Quantum free energy of a fourfold warped Mexican hat at T = 1/2

With ħ and Boltzmann's constant 1, H = (p_x² + p_y²)/2 + V on the whole plane, and V = −2x² − 2y² + (1/4)(x² + y²)² + (1/4)x²y². Bound F = −T ln Z, where Z = tr e^(−H/T).

Bounds are rounded outwards (lower ones down, upper ones up), and the gaps between them come from the printed numbers, unless stated otherwise.

Expanded, V = (1/4)x⁴ + (3/4)x²y² + (1/4)y⁴ − 2x² − 2y².

Take a Gaussian state centred at (1, 1) with covariances [13/25, −7/25; −7/25, 13/25] in position and [7/8, 1/4; 1/4, 7/8] in momentum. By Wick, ⟨x⁴⟩ = 3082/625, ⟨x²y²⟩ = 842/625, ⟨y⁴⟩ = 3082/625, ⟨x²⟩ = 38/25 and ⟨y²⟩ = 38/25, so ⟨H⟩ = 7/8 + 1541/1250 + 1263/1250 + 1541/1250 − 76/25 − 76/25 = −1729/1000. The covariances' product has eigenvalues (n + ½)² = 27/100, 1/2, and those Bose occupations give the entropy S = Σ[(n + 1)ln(n + 1) − n ln n] ≈ 0.6502. Any state has ⟨H⟩ − TS ≥ F (Gibbs–Bogoliubov), so F ≤ −2.0541.

Oscillator states |n,m⟩ of frequencies 4/5 and 4/5 have ⟨H⟩ = (75/128)n² + (75/64)nm + (75/128)m² − (297/320)n − (297/320)m − 1563/1280, whose lowest values are −1.563, −1.563, −1.221, −0.734, −0.734, −0.734. By Peierls's inequality their Boltzmann factors sum to at most Z, so all those with n, m ≤ 17 together give F ≤ −2.1272.

From below, V = (1/8)x² + (1/8)y² − 289/64 + P with P = (1/4)(x² + y² − 17/4)² + (1/4)(xy)² ≥ 0. Dropping P lowers every level, and leaves a harmonic well with floor −289/64 and ω² = 1/4, 1/4. The floor plus Σ T ln(2 sinh(ω/2T)), about −4.51563 + 0.02066 + 0.02066, gives F ≥ −4.4744.

Golden–Thompson, tr e^(A+B) ≤ tr e^A e^B, puts F above its classical value: Z ≤ (T/2π) ∫e^(−V/T). The first factor is 0.07958, and interval arithmetic puts the integral at most 11390, so F ≥ −3.4048.

Jensen's inequality for paths about their centroid (Feynman–Hibbs) smears V with variance 1/(12T) = 1/6 into (1/4)x⁴ + (3/4)x²y² + (1/4)y⁴ − (13/8)x² − (13/8)y² − 29/48. The same formula then bounds Z from below, with an integral of at least 3046.6, so F ≤ −2.7453.

Another split, picked for its gap in a larger basis, is V = (3/2)x² + (3/2)y² − 49/4 + P with P = (1/4)(x² + y² − 7)² + (1/4)(xy)². Now keep P, and let Π project on the harmonic well's states of few quanta. The levels of ΠHΠ bound F from above. Replacing P by the smaller PΠ(ΠPΠ)⁻¹ΠP (Bazley–Fox) bounds it from below, and changes only finitely many harmonic levels, so the rest sum exactly. Gaps are relative to the estimated mean energy above V's minimum, Δ ≈ 1.95.
quanta | states | F ≥ | F ≤ | gap/Δ | time
1 | 3 | −7.674 | −0.594 | 363% | <0.01 s
2 | 6 | −6.203 | −1.572 | 237% | <0.01 s
4 | 15 | −3.661 | −2.531 | 58% | <0.01 s
6 | 28 | −2.883 | −2.824 | 3.0% | <0.01 s
8 | 45 | −2.865 | −2.846 | 0.97% | <0.01 s
12 | 91 | −2.85762 | −2.85699 | 0.032% | 0.03 s
16 | 153 | −2.857434 | −2.857411 | 0.0012% | 0.07 s
22 | 276 | −2.8574280 | −2.8574277 | 1.5×10⁻⁵% | 0.3 s
With 28 states the first levels lie in [−2.34, −2.31], [−2.15, −2.07], [−2.15, −2.07], [−1.79, −1.75], [−1.32, −1.25], [−0.85, −0.58]. With the first split, 45 states would leave an unrounded gap of 26% of Δ. That split's harmonic bound beats the first row's lower bound.

These are the bounds on F over a range of temperatures, with each simple method's parameters chosen anew.
T | harmonic: F ≥ | classical: F ≥ | 276 states | Gaussian: F ≤ | Peierls: F ≤ | Hibbs: F ≤
1 | −5.715 | −4.142 | [−3.825, −3.824] | −2.689 | −3.075 | −3.800
1/2 | −4.475 | −3.405 | [−2.858, −2.857] | −2.054 | −2.127 | −2.745
1/4 | −4.038 | −3.341 | [−2.501, −2.500] | −1.949 | −2.015 | −2.118
1/8 | −3.906 | −3.488 | [−2.370, −2.369] | −2.012 | −2.014 | −1.563